Flux 0 or π in the Hubbard model on the triangular necklace

Spin-½ electrons move on an infinite one-dimensional lattice with sites A, B and C in each cell. Each cell's bonds, with the far end's cell offset in brackets, are of three types:
  α (in triangles): A–B, A–C
  β (in triangles): B–C
  γ (backbone): A–A(1)
Coordination numbers are 4 for A, and 2 for B and C.

  H = −Σ_bonds t T_ij + Σ_sites U d_i,

with T_ij = Σ_σ (c†_iσ c_jσ + h.c.), n_i = n_i↑ + n_i↓ and d_i = n_i↑ n_i↓. Here t = 1 and U = 12. In a second model t has the opposite sign on A–C, in every cell. Which has the lower ground-state energy per site e, at n = 1/3, 2/3, 1, 4/3 and 5/3 electrons per site?

Bounds are rounded outwards (lower ones down, upper ones up). Gaps come from the printed numbers.

Only the product of signs around a ring matters. The mean diagonal element of the k-th power of the matrix −t_ij sums closed walks of k steps. For k = 2 to 5 it is 8/3, −2, 40/3 and −50/3 in the first model, and 8/3, 2, 40/3 and 50/3 in the second, so rings of three sites tell them apart.

Lower bounds come from Anderson's argument. In a symmetry-averaged state equivalent terms have equal means, so one cell of H − μ Σ n_i has the same mean as any cluster operator h with the same total coefficient for each type of term. That mean is at least the lowest level of h over all particle numbers. The equivalent sites are B ~ C. In the second model the symmetries may change signs of c, so within a type a hopping on a reversed bond counts with a minus sign. The coefficients are optimized on the sites A0 B0 C0 A1, and then on A0 A1 B1 C1 A2 B2 C2 A3, there with T_ij and S_i·S_j allowed on further pairs (S_i the spin at i), in 7 s a point. Sites are named by position, so B1 is site B of cell 1. Upper bounds are from matrix-product states of bond dimension up to 56. The gap between the two is given relative to the energy that the upper bound gains over uncorrelated sites, filled at random so as to minimize just the on-site terms.

For the first model at n = 1, with sites numbered from 1 as listed, the coefficients on four sites, at μ = 7.198, round to
  h = −2(T_12 + T_13)/2 − T_23 − T_14 + 11.855 d_1 + 0.145 d_4 + 24(d_2 + d_3)/2 − 6.631 n_1 − 0.567 n_4 − 14.396(n_2 + n_3)/2.
With 0, 1, 2, … electrons the lowest levels are about 0.00, −9.06, −16.67, −21.69, −22.707, −22.706, −19.20, −13.39, −7.19. The proved minimum gives e ≥ [−22.7067 + 7.198 × 3]/3 = −0.3709.

For the second, the coefficients on four sites, at μ = 4.8, round to
  h = −T_12 + T_13 − T_23 − T_14 + 11.86 d_1 + 0.14 d_4 + 11.97 d_2 + 12.03 d_3 − 5.22 n_1 + 0.42 n_4 − 4.79 n_2 − 4.81 n_3.
The levels are about 0.00, −6.20, −12.00, −15.510, −15.513, −14.50, −9.48, −1.87, 7.20. The proved minimum gives e ≥ [−15.5127 + 4.8 × 3]/3 = −0.3709.

The table's other lower bounds, including all those on 8 sites, come from separate certificates that are not shown. Unless stated otherwise, what follows uses the better lower bound in each row.
n | model | lower bound, 4 sites | lower bound, 8 sites | upper bound | uncorrelated sites | gap
1/3 | first | −0.8347 | −0.7673 | −0.7479 | 0 | 2.6%
1/3 | second | −0.6170 | −0.5432 | −0.5104 | 0 | 6.4%
2/3 | first | −0.9937 | −0.9220 | −0.9172 | 0 | 0.52%
2/3 | second | −0.8553 | −0.7762 | −0.7594 | 0 | 2.2%
1 | first | −0.3709 | −0.2498 | −0.2389 | 0 | 4.6%
1 | second | −0.3709 | −0.2498 | −0.2389 | 0 | 4.6%
4/3 | first | 3.1447 | 3.2238 | 3.2406 | 4.0000 | 2.2%
4/3 | second | 3.0063 | 3.0780 | 3.0828 | 4.0000 | 0.52%
5/3 | first | 7.3830 | 7.4568 | 7.4896 | 8.0000 | 6.4%
5/3 | second | 7.1653 | 7.2326 | 7.2521 | 8.0000 | 2.6%

The second energy minus the first lies, at
  n = 1/3: between −0.5432 + 0.7479 = 0.2047 and −0.5104 + 0.7673 = 0.2569, so the first model is lower.
  n = 2/3: between −0.7762 + 0.9172 = 0.141 and −0.7594 + 0.9220 = 0.1626, so the first model is lower.
  n = 1: between −0.2498 + 0.2389 = −0.0109 and −0.2389 + 0.2498 = 0.0109, so these bounds do not decide. The energies are in fact equal: up to signs of c the second model reverses every t, and so does particle–hole conjugation.
  n = 4/3: between 3.0780 − 3.2406 = −0.1626 and 3.0828 − 3.2238 = −0.141, so the second model is lower.
  n = 5/3: between 7.2326 − 7.4896 = −0.257 and 7.2521 − 7.4568 = −0.2047, so the second model is lower.
The 4-site bounds already decide n = 1/3, 2/3, 4/3 and 5/3. By continuity the two energies cross between n = 2/3 and 4/3.